Gap of a valence-bond solid of spins 2, 1, 3/2 and 5/2

An infinite chain repeats the sites A, B, C, D, of spins 2, 1, 3/2, 5/2. H = Σhᵢ has P(3) on AB, P(5/2) on BC, P(3) + (1/2)P(4) on CD and P(5/2) + (1/2)P(7/2) + (1/3)P(9/2) on DA, where P(J) projects two neighbours on total spin J. Bound the bulk gap Δ.

All bounds are rounded outwards (lower ones down, upper ones up). The percentage width comes from the printed bounds, as does the percentage after “at least”, which is rounded down.

The ground state Ω has n = 1, 1, 2, 3 spin-½ singlets on AB, BC, CD, DA, which caps J at 2, 3/2, 2, 3/2, and is unique by the AKLT argument. With x = Sᵢ·Sᵢ₊₁:
AB: J = 1, 2, 3 has x = −3, −1, 2, so h = (x + 3)(x + 1)/15
BC: J = 1/2, 3/2, 5/2 has x = −5/2, −1, 3/2, so h = (2x + 5)(x + 1)/20
CD: J = 1, 2, 3, 4 has x = −21/4, −13/4, −1/4, 15/4, so h = −(4x + 21)(4x + 13)(148x − 635)/161280
DA: J = 1/2, 3/2, 5/2, 7/2, 9/2 has x = −7, −11/2, −3, 1/2, 5, so h = (x + 7)(2x + 11)(50x² − 307x + 330)/34020

Upper bounds. The single mode ΣuᵢSᵢᶻΩ is orthogonal to Ω. Sᵢᶻ raises a bond's total spin J by at most 1, so the bond costs K|uᵢ − uᵢ₊₁|², with K the product of the top J's probability, the mean squared matrix element and the first penalty. Correlations are ⟨SᵢᶻSⱼᶻ⟩ = (Sᵢ+1)(Sⱼ+1)/3 times −n/(n+2) for each bond between.
bond | J: probability | squared element | K | −n/(n+2)
AB | 1: 1/2, 2: 1/2 | 2 → 3: 14/45 | 7/45 | −1/3
BC | 1/2: 4/9, 3/2: 5/9 | 3/2 → 5/2: 3/10 | 1/6 | −1/3
CD | 1: 9/16, 2: 7/16 | 2 → 3: 32/45 | 14/45 | −1/2
DA | 1/2: 8/15, 3/2: 7/15 | 3/2 → 5/2: 6/5 | 14/25 | −3/5
For uᵢ = (−1)ⁱ a cell has energy 358/75 and squared norm 1993/87, so Δ ≤ 0.209. Optimizing a plane wave that alters Ω's matrix-product tensors on 1, 2, 3 sites (19, 66, 254 parameters, 0.2 s) gives Δ ≤ 0.206, 0.176, 0.1732 at a phase per cell of 0. On 2 sites, waves with Sᶻ = 0, 1, 2 give 0.176, 0.176, 0.372.

On three sites the penalized spins of the two bonds overlap by 6j symbols. The lowest sectors of h₁ + h₂ with several states in which both bonds can be penalized:
sites | total spin | bond spins | overlaps | least nonzero level
ABC | 3/2 | 3 × 5/2 | [[√2/10]] | 50E² − 100E + 49 = 0, E = (10 − √2)/10
ABC | 5/2 | 3 × 5/2 | [[√3/5]] | 25E² − 50E + 22 = 0, E = (5 − √3)/5
ABC | 7/2 | 3 × 5/2 | [[√10/5]] | 5E² − 10E + 3 = 0, E = (5 − √10)/5
BCD | 2 | 5/2 × 3 | [[√3/5]] | 25E² − 50E + 22 = 0, E = (5 − √3)/5
BCD | 3 | 5/2 × 3,4 | [[3√5/10,√7/14]] | 280E³ − 700E² + 429E − 72 = 0, E = 0.2861
BCD | 4 | 5/2 × 3,4 | [[√3/2,1/2]] | 8E² − 20E + 9 = 0, E = (5 − √7)/4
CDA | 2 | 3,4 × 5/2,7/2 | [[13√14/70,3√42/70], [3√30/70,√10/70]] | 49000E⁴ − 147000E³ + 132325E² − 44930E + 4704 = 0, E = 0.1900
CDA | 3 | 3,4 × 5/2,7/2,9/2 | [[11√42/140,13√105/210,√210/84], [3√30/28,5√3/42,√6/84]] | 0.3322
CDA | 4 | 3,4 × 5/2,7/2,9/2 | [[−√210/28,19√21/126,√330/36], [5√22/28,√55/14,1/√56]] | 63504E³ − 211680E² + 205411E − 51090 = 0, E = 0.3816
DAB | 5/2 | 5/2,7/2 × 3 | [[9√7/35], [√70/35]] | 350E³ − 875E² + 528E − 84 = 0, E = 0.2581
DAB | 7/2 | 5/2,7/2,9/2 × 3 | [[3√14/14], [8√21/63], [√6/18]] | 1134E³ − 3213E² + 2285E − 449 = 0, E = 0.3379
DAB | 9/2 | 7/2,9/2 × 3 | [[√66/9], [√15/9]] | 162E² − 297E + 86 = 0, E = (33 − √401)/36
Over all sectors, listed or not, the nonzero levels are at least 0.3675 on ABC; 0.2861 on BCD; 0.1899 on CDA; 0.258 on DAB. As H² ≥ Σ(hᵢ + hᵢ₊₁)² − Σhᵢ², and h² is at most its largest weight times h, H² ≥ γH holds with γ, set by DA, equal to 0.1899 + 0.258 − 1, which is not positive.

Lower bounds. Let εₘ be the least nonzero level of m consecutive terms with open ends. Terms more than 1 apart commute, so their products are ≥ 0, and ‖h‖ ≤ 1. Squaring the block and adding its translates, as Knabe did, then gives Δ ≥ (mεₘ − 1)/(m − 1), which no length below makes positive. Gosset and Mozgunov's weights j(m + 1 − j) on the terms give (35/32)(ε₅ − 1/7) at m = 5. More flexibly, a semidefinite program makes Σᵢⱼhᵢhⱼ/(m − |i − j|) − γΣhᵢ/m + Y⊗1 − 1⊗Y ≥ 0 on the block, where Y acts on the excited states of m − 1 terms, within each total spin. Over all translates Y cancels and only distant products are missing, so H² ≥ γH and Δ ≥ γ.
m | largest matrix | εₘ ≥ | its total spin and sites | Gosset–Mozgunov | unknowns in Y | γ | seconds
2 | 4 | 0.1899 | 2, CDA | none | 7 | fails (≈ −0.40) | 0.05
3 | 11 | 0.1884 | 1, CDAB | none | 79 | 0.0887 | 0.2
4 | 48 | 0.1904 | 2, BCDAB | none | 911 | 0.1635 | 1
5 | 206 | 0.1918 | 0, ABCDAB | 0.0535 | – | not run | 0.2

What mattered at m = 4. Each version of that inequality is limited by a worst block state (uncertified), whose products at distance 0, 1, … add up to about the best γ, in units of its energy. With Y = 0 it has 28, 50, 17, 5% of its energy on successive terms, whereas Y forces equal shares, on average over where the block starts.
version | % of its energy in the leading parts of h | products by distance | γ
Y = 0 | DA(5/2): 44, CD(3): 28, AB(3): 17, DA(7/2): 6, the rest: 5 | 0.968, −1.091, 0.108, 0.002 | none
no products beyond distance 1 | DA(5/2): 29, CD(3): 27, AB(3): 21, BC(5/2): 19, the rest: 4 | 0.978, −1.050 | none
full | DA(5/2): 33, CD(3): 30, AB(3): 18, BC(5/2): 16, the rest: 3 | 0.987, −0.943, 0.114, 0.005 | 0.1635

So 0.1635 ≤ Δ ≤ 0.1732, a width of 5.6% of the upper bound. The bound from the best explicit u above is too high by at least 20%.